Bounds on the magnetization curve of the mixed-spin (3/2, 1/2) Heisenberg antiferromagnet on a 1/8-depleted square lattice, J = (1/2, 1)

Spins 3/2 (A and B sites) and 1/2 (C sites) sit on an infinite square lattice with 1/8 of its sites removed. Its 2D cell has seven sites (A1, A2, B, C1 to C4), and C4(1,0) is C4 shifted by (1,0) cells. Each cell's twelve bonds form two symmetry classes:
class 1, J₁ = 1/2: A1–C1, A1–C2, A1–C3, A1–C4(1,0), A2–C1, A2–C2(0,−1), A2–C3(−1,−1), A2–C4 (making a connected net)
class 2, J₂ = 1: B–C1, B–C2, B–C3(−1,0), B–C4 (making four-arm stars)
H = Σ J Sᵢ·Sⱼ − h Σ Sᶻᵢ counts each bond once, with ħ = 1. Bound the ground-state energy per site e at every h ≥ 0, and the field h* at which all spins become polarized.

Decimal bounds and ranges are rounded outwards (lower ends down, upper ends up). Gaps and the trial energy's size come from the rounded bounds.

Let c₁, c₂ be the mean of ⟨S·S⟩ over each class, and m that of ⟨Sᶻ⟩, which by site letter is m = (2/7)m(A) + (1/7)m(B) + (4/7)m(C). Then e = (4/7)c₁ + (4/7)c₂ − hm. A piece with total spin T has Tᶻ ≤ T, so any rising line under its levels, plotted against T, is an operator inequality in Tᶻ. Averaged over the piece's symmetry copies, it holds for these means in any state. S₁, S₂, … are a piece's spins as listed, and a sum of spins shares its letter with its quantum number.

The bond C1–A1 has levels −5/4, 3/4 at T = 1, 2, so c₁ ≥ max[−5/4, 2m(A) + 2m(C) − 13/4].
The bond C1–B likewise gives c₂ ≥ max[−5/4, 2m(B) + 2m(C) − 13/4].
(a) On the four-arm star {B, C1, C2, C4, C3(−1,0)}, K = S₂+S₃+S₄+S₅ and T = S₁+K give S₁·K = (1/2)T(T+1) − (1/2)K(K+1) − 15/8. Its lowest level for each T is −9/2, −3, −1/2, 3 at T = 1/2, 3/2, 5/2, 7/2, and Tᶻ averages to m(B) + 4m(C). So
  4c₂ ≥ max[−9/2, (3/2)m(B) + 6m(C) − 21/4, (5/2)m(B) + 10m(C) − 27/4, (7/2)m(B) + 14m(C) − 37/4].
(b) On the square {C1, C2, A1, B} (opposite corners first), K = S₁+S₂, L = S₃+S₄ and T = K+L give K·L = (1/2)T(T+1) − (1/2)L(L+1) − (1/2)K(K+1). Its lowest level for each T is −2, −3, −4, −1, 3 at T = 0, 1, 2, 3, 4, and Tᶻ averages to m(A) + m(B) + 2m(C). So
  2c₁ + 2c₂ ≥ max[−4, 3m(A) + 3m(B) + 6m(C) − 10, 4m(A) + 4m(B) + 8m(C) − 13].
(c) On the three-arm star {C1, A1, A2, B}, K = S₂+S₃+S₄ and T = S₁+K give S₁·K = (1/2)T(T+1) − (1/2)K(K+1) − 3/8. Its lowest level for each T is −3/4, −5/4, −7/4, −9/4, −11/4, 9/4 at T = 0, 1, 2, 3, 4, 5, and Tᶻ averages to 2m(A) + m(B) + m(C). So
  2c₁ + c₂ ≥ max[−11/4, 10m(A) + 5m(B) + 5m(C) − 91/4].

Minimizing e under these, with c₁ ≤ 3/4, c₂ ≤ 3/4, |m(A)| ≤ 3/2, |m(B)| ≤ 3/2 and |m(C)| ≤ 1/2, gives a broken line:
h | optimal c₁, c₂ | optimal m(A), m(B), m(C) | e ≥
0 to 18/7 | −13/16, −9/8 | 191/144, 67/72, −31/288 | −31/28 − (227/504)h
18/7 to 18/5 | −1, −3/4 | 35/36, 8/9, 11/72 | −1 − (31/63)h
18/5 to 39/10 | −1/20, −3/4 | 3/2, 11/10, 1/10 | −16/35 − (9/14)h
39/10 to 13/3 | 3/52, −29/52 | 3/2, 31/26, 2/13 | −2/7 − (125/182)h
13/3 to 5 | 3/8, −1/8 | 3/2, 5/4, 5/16 | 1/7 − (11/14)h
above 5 | 3/4, 3/4 | 3/2, 3/2, 1/2 | 6/7 − (13/14)h
As e is concave in h, and its slope is at least −13/14, only the corners need proof, each by a positive combination of the inequalities. For example:
  h = 0: e = (2/7)c₂ + (2/7)(2c₁ + c₂) ≥ −9/28 − 11/14 = −31/28
  h = 39/10: e = (3/35)(−m(A)) + (12/35)(c₁ − 2m(A) − 2m(C)) + (3/70)(8c₂ − 5m(B) − 20m(C)) + (4/35)(2c₁ + 2c₂ − 3m(A) − 3m(B) − 6m(C)) ≥ −9/70 − 39/35 − 81/140 − 8/7 = −83/28
  h = 5: e = (2/7)(−m(A)) + (4/7)(c₁ − 2m(A) − 2m(C)) + (4/21)(c₂ − 2m(B) − 2m(C)) + (1/21)(8c₂ − 7m(B) − 28m(C)) ≥ −3/7 − 13/7 − 13/21 − 37/42 = −53/14

Trial states give upper bounds. In the cone state the spins have azimuth 0° at A1, 0° at A2, 0° at B, 180° at C1, 180° at C2, 180° at C3, 180° at C4 in every cell, and one polar angle θ. So e ≤ −(6/7) sin²θ + (6/7) cos²θ − (13/14)h cos θ, which is least at cos θ = (13/48)h, up to 1.
State 1 has A1, A2 and B down and the rest up: c₁ = −3/4, c₂ = −3/4 and m = −5/14, so e ≤ −6/7 + (5/14)h.
State 2 has C1, C2, C3 and C4 down and the rest up: c₁ = −3/4, c₂ = −3/4 and m = 5/14, so e ≤ −6/7 − (5/14)h.
State 3 has all spins up: c₁ = 3/4, c₂ = 3/4 and m = 13/14, so e ≤ 6/7 − (13/14)h.

The pieces are added one at a time below. Gaps are relative to 0.857, the size of the trial energy at h = 0. The last column is what the inequalities allow once e is at most the trial energy, before that is rounded.
h | e ≥ from bonds | with (a) | with (b) | with (c) | e ≤ | gap | m over its saturated value
0 | −1.429 | −1.358 | −1.143 | −1.108 | −0.857 (state 1) | 29% | ≤ 0.58
1 | −1.929 | −1.768 | −1.596 | −1.558 | −1.214 (state 2) | 40% | 0.11 to 0.65
2 | −2.429 | −2.179 | −2.048 | −2.008 | −1.571 (state 2) | 51% | 0.25 to 0.79
3 | −2.929 | −2.590 | −2.500 | −2.477 | −1.988 (cone) | 57% | 0.31 to 0.97
4 | −3.429 | −3.048 | −3.033 | −3.033 | −2.857 (state 3) | 21% | 0.47 to 1.00

Above h = 5 the lower bound equals the polarized state's energy, so h* ≤ 5. The cone is lower than that state up to h = 48/13. Small tilts εu, with u = −1, −1, −3, 4, 4, 4, 4 on A1, A2, B, C1, C2, C3, C4, do better. As Σ(uᵢ − uⱼ)² is 200 and 196 by class, they change a cell's energy by ε²/2 times hΣSᵢuᵢ² − ΣJSᵢSⱼ(uᵢ − uⱼ)² = (97/2)h − 222, which is negative for h < 444/97. So 4.577 ≤ h* ≤ 5.000.